Masses 1, 2, 5 and 5 with charges 2, 1, 1 and 1 in a 2D trap, at coupling 0.2

In the 2D continuum (ħ = 1), with no exchange symmetry imposed,
H = p₁²/2 + p₂²/4 + p₃²/10 + p₄²/10 + r₁² + r₂²/2 + r₃²/2 + r₄²/2 + 0.4/r₁₂ + 0.4/r₁₃ + 0.4/r₁₄ + 0.2/r₂₃ + 0.2/r₂₄ + 0.2/r₃₄.
Bound the lowest energy E.

Final and intermediate bounds are rounded outwards (lower ones down, upper ones up), with their coefficients rounded in the safe direction. Gaps come from the printed bounds.

1. No repulsion. Dropping the positive repulsion leaves independent oscillators, so E ≥ (√2 + √2/2 + √5/5 + √5/5) ≥ 3.015.

2. Tangents. By convexity in r², g/r ≥ 3g/(2d) − gr²/(2d³):
d = 1.4: 0.4/r₁₂ ≥ 0.4285 − 0.146r₁₂²/2
d = 1.3: 0.4/r₁₃ ≥ 0.4615 − 0.183r₁₃²/2
d = 1.3: 0.4/r₁₄ ≥ 0.4615 − 0.183r₁₄²/2
d = 1.3: 0.2/r₂₃ ≥ 0.2307 − 0.092r₂₃²/2
d = 1.3: 0.2/r₂₄ ≥ 0.2307 − 0.092r₂₄²/2
d = 1.2: 0.2/r₃₄ ≥ 0.25 − 0.116r₃₄²/2
The potential is then at least 2.0629 + Σ Kᵢⱼrᵢ·rⱼ/2, with K = [1.488, 0.146, 0.183, 0.183; 0.146, 0.67, 0.092, 0.092; 0.183, 0.092, 0.609, 0.116; 0.183, 0.092, 0.116, 0.609].

3. A sum of squares. For symmetric B and the mass matrix M, Σ ‖(∇ⱼ + (Br)ⱼ)ψ‖²/(2mⱼ) ≥ 0 says that the kinetic energy plus r·BM⁻¹Br/2 is at least Σ Bᵢᵢ/mᵢ. B = [1.21, 0.08, 0.11, 0.11; 0.08, 1.14, 0.09, 0.09; 0.11, 0.09, 1.7, 0.15; 0.11, 0.09, 0.15, 1.7] leaves
K − BM⁻¹B = [0.01586, −0.00036, 0.0056, 0.0056; −0.00036, 0.01056, −0.0014, −0.0014; 0.0056, −0.0014, 0.01035, −0.00215; 0.0056, −0.0014, −0.00215, 0.01035],
which is diagonally dominant, hence nonnegative. Dropping it, E ≥ 2.0629 + (1.21 + 1.14/2 + 1.7/5 + 1.7/5) ≥ 4.522.

4. A Gaussian trial state. In exp(−r·Cr/20), ⟨pᵢ²⟩ = Cᵢᵢ/10, and each Cartesian component has the covariance 5C⁻¹. A component of rᵢⱼ has the variance σ² = 5(C⁻¹ᵢᵢ + C⁻¹ⱼⱼ − 2C⁻¹ᵢⱼ), and ⟨1/rᵢⱼ⟩ = √(π/2)/σ. Take C = [11, 1, 2, 2; 1, 10, 1, 1; 2, 1, 14, 2; 2, 1, 2, 14], whose leading minors are 11, 109, 1479, 19800, with C⁻¹ = [1896, −144, −228, −228; −144, 2016, −108, −108; −228, −108, 1479, −171; −228, −108, −171, 1479]/19800.
Kinetic energy: 0.05(11 + 10/2 + 14/5 + 14/5) = 1.08
Trap: 5(2·1896 + 2016 + 1479 + 1479)/19800 ≤ 2.2137
Repulsion: √(1980π)·(0.4/√4200 + 0.4/√3831 + 0.4/√3831 + 0.2/√3711 + 0.2/√3711 + 0.2/√3300) ≤ 2.2987
So E ≤ 1.08 + 2.2137 + 2.2987 ≤ 5.593.

Result: 4.522 ≤ E ≤ 5.593. The gap is 41.5% of the trial energy's rise above step 1, 2.578.

Second case. With no exchange symmetry imposed,
H = p₁²/2 + p₂²/4 + p₃²/10 + p₄²/10 + r₁² + r₂²/2 + r₃²/2 + r₄²/2 + 1/r₁₂ + 1/r₁₃ + 1/r₁₄ + 0.5/r₂₃ + 0.5/r₂₄ + 0.5/r₃₄.

1. No repulsion. As in the last case.

2. Tangents. By convexity in r², g/r ≥ 3g/(2d) − gr²/(2d³):
d = 1.6: 1/r₁₂ ≥ 0.9375 − 0.245r₁₂²/2
d = 1.5: 1/r₁₃ ≥ 1 − 0.297r₁₃²/2
d = 1.5: 1/r₁₄ ≥ 1 − 0.297r₁₄²/2
d = 1.5: 0.5/r₂₃ ≥ 0.5 − 0.149r₂₃²/2
d = 1.5: 0.5/r₂₄ ≥ 0.5 − 0.149r₂₄²/2
d = 1.4: 0.5/r₃₄ ≥ 0.5357 − 0.183r₃₄²/2
The potential is then at least 4.4732 + Σ Kᵢⱼrᵢ·rⱼ/2, with K = [1.161, 0.245, 0.297, 0.297; 0.245, 0.457, 0.149, 0.149; 0.297, 0.149, 0.371, 0.183; 0.297, 0.149, 0.183, 0.371].

3. A sum of squares. B = [1.06, 0.15, 0.21, 0.21; 0.15, 0.91, 0.16, 0.16; 0.21, 0.16, 1.21, 0.26; 0.21, 0.16, 0.26, 1.21] leaves
K − BM⁻¹B = [0.00851, 0.00431, 0.00066, 0.00066; 0.00431, 0.01021, −0.00234, −0.00234; 0.00066, −0.00234, 0.00776, 0.00026; 0.00066, −0.00234, 0.00026, 0.00776],
which is diagonally dominant, hence nonnegative. Dropping it, E ≥ 4.4732 + (1.06 + 0.91/2 + 1.21/5 + 1.21/5) ≥ 6.472.

4. A Gaussian trial state. Take C = [10, 2, 3, 3; 2, 8, 2, 2; 3, 2, 10, 2; 3, 2, 2, 10], whose leading minors are 10, 76, 672, 5888, with C⁻¹ = [704, −96, −160, −160; −96, 816, −112, −112; −160, −112, 672, −64; −160, −112, −64, 672]/5888.
Kinetic energy: 0.05(10 + 8/2 + 10/5 + 10/5) = 0.9
Trap: 5(2·704 + 816 + 672 + 672)/5888 ≤ 3.0299
Repulsion: √(588.8π)·(1/√1712 + 1/√1696 + 1/√1696 + 0.5/√1712 + 0.5/√1712 + 0.5/√1472) ≤ 4.7282
So E ≤ 0.9 + 3.0299 + 4.7282 ≤ 8.659.

Result: 6.472 ≤ E ≤ 8.659. The gap is 38.7% of the trial energy's rise above step 1, 5.644.

Third case. With no exchange symmetry imposed,
H = p₁²/2 + p₂²/4 + p₃²/10 + p₄²/10 + r₁² + r₂²/2 + r₃²/2 + r₄²/2 + 2/r₁₂ + 2/r₁₃ + 2/r₁₄ + 1/r₂₃ + 1/r₂₄ + 1/r₃₄.

1. No repulsion. Dropping the positive repulsion leaves independent oscillators, so E ≥ (√2 + √2/2 + √5/5 + √5/5) ≥ 3.01.

2. Tangents. By convexity in r², g/r ≥ 3g/(2d) − gr²/(2d³):
d = 1.8: 2/r₁₂ ≥ 1.666 − 0.343r₁₂²/2
d = 1.8: 2/r₁₃ ≥ 1.666 − 0.343r₁₃²/2
d = 1.8: 2/r₁₄ ≥ 1.666 − 0.343r₁₄²/2
d = 2: 1/r₂₃ ≥ 0.75 − 0.125r₂₃²/2
d = 1.8: 1/r₂₄ ≥ 0.833 − 0.172r₂₄²/2
d = 1.7: 1/r₃₄ ≥ 0.882 − 0.204r₃₄²/2
The potential is then at least 7.463 + Σ Kᵢⱼrᵢ·rⱼ/2, with K = [0.971, 0.343, 0.343, 0.343; 0.343, 0.36, 0.125, 0.172; 0.343, 0.125, 0.328, 0.204; 0.343, 0.172, 0.204, 0.281].

3. A sum of squares. B = [0.95, 0.25, 0.27, 0.27; 0.25, 0.75, 0.08, 0.18; 0.27, 0.08, 1.06, 0.31; 0.27, 0.18, 0.31, 0.91] leaves
K − BM⁻¹B = [0.00809, −0.00229, 0.00252, −0.00188; −0.00229, 0.00849, −0.00062, −0.00072; 0.00252, −0.00062, 0.00796, 0.00176; −0.00188, −0.00072, 0.00176, 0.00706],
which is diagonally dominant, hence nonnegative. Dropping it, E ≥ 7.463 + (0.95 + 0.75/2 + 1.06/5 + 0.91/5) ≥ 9.18.

4. A Gaussian trial state. Take C = [9, 3, 3, 3; 3, 6, 2, 2; 3, 2, 7, 2; 3, 2, 2, 7], whose leading minors are 9, 45, 261, 1485, with C⁻¹ = [230, −75, −60, −60; −75, 315, −45, −45; −60, −45, 261, −36; −60, −45, −36, 261]/1485.
Kinetic energy: 0.05(9 + 6/2 + 7/5 + 7/5) = 0.74
Trap: 5(2·230 + 315 + 261 + 261)/1485 ≤ 4.368
Repulsion: √(148.5π)·(2/√695 + 2/√611 + 2/√611 + 1/√666 + 1/√666 + 1/√594) ≤ 7.694
So E ≤ 0.74 + 4.368 + 7.694 ≤ 12.81.

Result: 9.18 ≤ E ≤ 12.81. The gap is 37.0% of the trial energy's rise above step 1, 9.8.